Order of two Bloch levels at Γ in a rhombohedral lattice with space group R3̄c

A particle in the infinite continuum has H = −∇² + V, with

V = 0.3 C₁ − 0.3 C₂
C₁ = [sin(2x − y) − sin(x − 2y) − sin(x + y)] sin 3z
C₂ = cos(2x − 4z) + cos(2y + 4z) + cos(2x − 2y + 4z)

The coordinates are the phases bᵢ·r of the conventional cell's reciprocal basis, so ∇² = ∂x² + ∂x∂y + ∂y² + 0.1∂z², with energies in units of ħ²b₁²/2m. Reciprocal vectors G = (h, j, l) have integer entries with j + l − h divisible by 3, and |G|² = h² + hj + j² + 0.1l².

At Bloch vector k = (0, 0, 0), sector A is even under (x, y, z) → (−x, −x + y, −z + π), and odd under (−x + y, y, z + π). Sector B is odd under (−x + y, y, z + π) and (−x, −x + y, −z + π). Bound their lowest levels, E_A and E_B, and Δ = E_B − E_A.

Bounds are rounded outwards (lower ones down, upper ones up), and each term in a sum's upper bound is rounded up. Percentages and bounds on Δ come from the printed numbers.

Term by term V ≥ −(0.3×3 + 0.3×3) = −1.8, and subdividing the cell proves V ≥ v = −1.17.

Sector A has symmetrized waves of kinetic energy 0.9, 1.1, 3, …, of which five are needed.

function | kinetic energy t | mean square
f₁ = sin 3z | 0.9 | 1/2
f₂ = sin(2x − y) − sin(x − 2y) − sin(x + y) | 3 | 3/2
f₃ = sin(2x − z) − sin(2y + z) − sin(2x − 2y + z) | 4.1 | 3/2
f₄ = [sin(2x − y) − sin(x − 2y) − sin(x + y)] cos 6z | 6.6 | 3/4
f₅ = sin(2x − 7z) − sin(2y + 7z) − sin(2x − 2y + 7z) | 8.9 | 3/2

C₁f₁ = (1/2) f₂ − (1/2) f₄
C₂f₁ = (1/2) f₃ − (1/2) f₅
Vf₁ = 0.15 f₂ − 0.15 f₃ − 0.15 f₄ + 0.15 f₅

So f₁ has energy θ = 0.9, and squared couplings (after normalization) w₂ = 0.15²×3 = 0.0675, w₃ = 0.15²×3 = 0.0675, w₄ = 0.15²×(3/2) = 0.03375 and w₅ = 0.15²×3 = 0.0675. W = V − v is nonnegative with mean 1.17 in f₁, so Cauchy–Schwarz gives W ≥ |Wf₁⟩⟨Wf₁|/⟨f₁, Wf₁⟩ (Aronszajn). This rank-one term lifts the lowest level of −∇² + v from −0.27 to at least E, for any E between that and the next level, −0.07, at which Σ w/(t + v − E) ≤ 1.17²/(E + 0.27) − 1.17. At E = −0.08 the left side is 0.0675/1.91 + 0.0675/3.01 + 0.03375/5.51 + 0.0675/7.81 ≤ 0.036 + 0.023 + 0.007 + 0.009 = 0.075 and the right is at least 6.034, so E_A ≥ −0.08. V averages 0 in f₂, so f₁ + u f₂ has energy (0.9 + 0.9 u + 9 u²)/(1 + 3 u²), and u = −0.07 gives E_A ≤ 0.87.

Sector B starts at t = 0.9, 1.1, 3.5, …, of which four are needed.

function | t | mean square
g₁ = cos 3z | 0.9 | 1/2
g₂ = cos(2x − z) + cos(2y + z) + cos(2x − 2y + z) | 4.1 | 3/2
g₃ = [sin(2x − y) − sin(x − 2y) − sin(x + y)] sin 6z | 6.6 | 3/4
g₄ = cos(2x − 7z) + cos(2y + 7z) + cos(2x − 2y + 7z) | 8.9 | 3/2

C₁g₁ = (1/2) g₃
C₂g₁ = (1/2) g₂ + (1/2) g₄
Vg₁ = −0.15 g₂ + 0.15 g₃ − 0.15 g₄

Here θ = 0.9, and w₂ = 0.15²×3 = 0.0675, w₃ = 0.15²×(3/2) = 0.03375 and w₄ = 0.15²×3 = 0.0675. Now W has mean 1.17, and E = −0.08 lies between −0.27 and −0.07. The sum is 0.0675/3.01 + 0.03375/5.51 + 0.0675/7.81 ≤ 0.023 + 0.007 + 0.009 = 0.039, against 1.17²/0.19 − 1.17 ≥ 6.034, so E_B ≥ −0.08. V averages 0 in g₂, so g₁ + u g₂ has energy (0.9 − 0.9 u + 12.3 u²)/(1 + 3 u²), and u = 0.047 gives E_B ≤ 0.88.

So far −0.95 ≤ Δ ≤ 0.96, which leaves the order open. Now let P project on a sector's n functions of least kinetic energy, listed above or not. Ritz's upper bound ignores the rest. Schur's lower bound keeps the couplings to them, but lowers V to −1.17 among them. Aronszajn's lowers W = V + 1.17 ≥ 0 to WP(PWP)⁻¹PW, and also bounds the second level, which Temple's inequality needs.

sector | n | Ritz (upper) | Schur | Aronszajn | Temple | (upper − best lower)/splitting | time
A | 1 | 0.90 | −0.08 | −0.08 | no bound | 3105% | 4 ms
A | 3 | 0.869 | 0.819 | 0.821 | −0.085 | 152% | 5 ms
A | 7 | 0.848 | 0.830 | 0.830 | 0.363 | 57% | 4 ms
A | 17 | 0.83322 | 0.83305 | 0.83305 | 0.82402 | 0.54% | 5 ms
A | 39 | 0.8330685 | 0.8330638 | 0.8330639 | 0.8326342 | 0.015% | 9 ms
A | 87 | 0.83306412 | 0.83306410 | 0.83306410 | 0.83306270 | 6.3×10⁻⁵% | 22 ms
B | 1 | 0.90 | −0.08 | −0.08 | no bound | 3105% | 4 ms
B | 3 | 0.900 | 0.850 | 0.852 | −0.207 | 152% | 5 ms
B | 7 | 0.879 | 0.861 | 0.862 | 0.325 | 54% | 4 ms
B | 16 | 0.864704 | 0.864616 | 0.864617 | 0.859139 | 0.28% | 6 ms
B | 37 | 0.8646284 | 0.8646235 | 0.8646235 | 0.8641023 | 0.016% | 9 ms
B | 84 | 0.86462376 | 0.86462375 | 0.86462375 | 0.86462328 | 3.2×10⁻⁵% | 26 ms

Hence 0.03155963 ≤ Δ ≤ 0.03155966, and A is lower. Among all the levels at this k (uncertified), E_A is band 2 and E_B is band 3.

First-order perturbation theory gives Δ = 0, missing the splitting. Second order gives 0.9 − 0.0675/2.1 − 0.0675/3.2 − 0.03375/5.7 − 0.0675/8 ≈ 0.832405 for A, which is provably too low, by about 2.1% of |Δ|. For B it gives 0.9 − 0.0675/3.2 − 0.03375/5.7 − 0.0675/8 ≈ 0.864548, which is provably too low, by about 0.24% of |Δ|.

Against E_A ≈ 0.83306, at n = 7 the Ritz value, 0.84766, is 0.01460 too high and the Schur bound, 0.83025, is 0.00281 too low. The omitted part of the state has mean kinetic energy 7.8 and mean potential −0.1 (uncertified), where the bound assumes −1.17. Giving every omitted function the least of their kinetic energies, 6.5, makes the Schur bound 0.82466, which multiplies its error by 3.0. Using the floor −1.8 instead makes the Schur bound 0.82808, which multiplies its error by 1.8.